A two-dimensional donor in a lens-shaped cavity

Hard parabolas keep an electron to r + z < 1 and r − z < 3, with H = −½∇² − 1/r, in effective atomic units. Enclose E, the lowest level that is even in y, in the continuum (y, z) plane.

Bounds are rounded outwards (lower ones down, upper ones up), as are the least and greatest ratios before they are added. Gaps come from the printed numbers.

The cavity runs from z = −1.5 to 0.5, so the free atom gives E ≥ −2. The disc of radius 0.5 about the nucleus fits inside, so a local-energy bound in it gives E ≤ 3.908. The disc of radius 2 contains the cavity, so a local-energy bound in it gives E ≥ −1.982.

With ξ = r + z, η = r − z and ψ = f(ξ)g(η), r(H − ε)ψ/ψ = α(ξ) + β(η) − 1, where
  αf = −ξf″ − ½f′ − ½εξf,
  βg = −ηg″ − ½g′ − ½εηg.
For positive f and g that vanish at the wall, min α + min β ≥ 1 proves E ≥ ε, and max α + max β ≤ 1 proves E ≤ ε, since (H − ε)ψ/ψ then has one sign (Barta). Put ξ = t in f and η = 3t in g, with derivatives in t from now on. When a quotient's numerator and denominator are expanded in t^j(1 − t)^(n − j), it is a weighted mean of the ratios of their coefficients.

At ε = −0.9:
  αf = −t f″ − 0.5f′ + 0.45t f, and a finite α needs f″(1) = −½f′(1),
  f = (1 − t)(16 − 5t + t²) = 16 − 21t + 6t² − t³,
  α = (10.5 − 0.3t − 2.25t² + 0.45t³)/(16 − 5t + t²),
  with ratios 10.5/16 ≈ 0.6563, 31.2/43 ≈ 0.7256, 28.65/39 ≈ 0.7346, 8.4/12 ≈ 0.7000.
  6βg = −2t g″ − g′ + 8.1t g, and a finite β needs g″(1) = −½g′(1),
  g = (1 − t)(8 − 9t + 8t² − 4t³ + t⁴) = 8 − 17t + 17t² − 12t³ + 5t⁴ − t⁵,
  β = (17 − 20.2t + 22.1t² + 19.8t³ − 32.4t⁴ + 8.1t⁵)/[6(8 − 9t + 8t² − 4t³ + t⁴)],
  with ratios 17/48 ≈ 0.3542, 64.8/186 ≈ 0.3484, 111.3/312 ≈ 0.3567, 134.9/276 ≈ 0.4888, 77.7/126 ≈ 0.6167, 14.4/24 ≈ 0.6000.
Since 0.656 + 0.348 > 1, E ≥ −0.9.

At ε = −0.6:
  αf = −t f″ − 0.5f′ + 0.3t f,
  f = (1 − t)(101 − 32t + 8t² − t³) = 101 − 133t + 40t² − 9t³ + t⁴,
  α = (66.5 − 23.2t + 4.4t² + 2.4t³ − 0.3t⁴)/(101 − 32t + 8t² − t³),
  with ratios 66.5/101 ≈ 0.6584, 242.8/372 ≈ 0.6527, 333.8/518 ≈ 0.6444, 207.6/323 ≈ 0.6427, 49.8/76 ≈ 0.6553.
  3βg = −t g″ − 0.5g′ + 2.7t g,
  g = (1 − t)(8 − 8t + 5t² − t³) = 8 − 16t + 13t² − 6t³ + t⁴,
  β = (8 − 9.4t − 7.6t² + 13.5t³ − 2.7t⁴)/[3(8 − 8t + 5t² − t³)],
  with ratios 8/24 ≈ 0.3333, 22.6/72 ≈ 0.3139, 12.2/87 ≈ 0.1402, 2.1/51 ≈ 0.0412, 1.8/12 ≈ 0.1500.
Since 0.659 + 0.334 < 1, E ≤ −0.6.

Polynomials fitted to flatten α and β do better, and are checked exactly. Numerical solutions guide the fits and each ε. The ranges are taken at ε ≈ E, and gaps are relative to the free level's binding 2. Degrees 2 and 3 gave no enclosure.
degree | range of α | range of β | lower | upper | relative gap | seconds
4 | 0.0022 | 0.040 | −0.88 | −0.63 | 0.13 | 0.2
6 | 2.9e-6 | 4.6e-4 | −0.7415 | −0.7392 | 0.0012 | 0.1
8 | 1.7e-9 | 2.3e-6 | −0.740375 | −0.740363 | 6.0e-6 | 0.2
11 | 9.8e-15 | 2.8e-10 | −0.7403685986 | −0.7403685972 | 7.0e-10 | 0.2
α and β approach the separation constants 0.6646 and 0.3354 (uncertified).

Varying the limit on r + z:
limit on r + z | lower | upper
0.7 | 0.3424 | 0.3425
0.9 | −0.4520 | −0.4519
1 | −0.7404 | −0.7403
1.4 | −1.4298 | −1.4297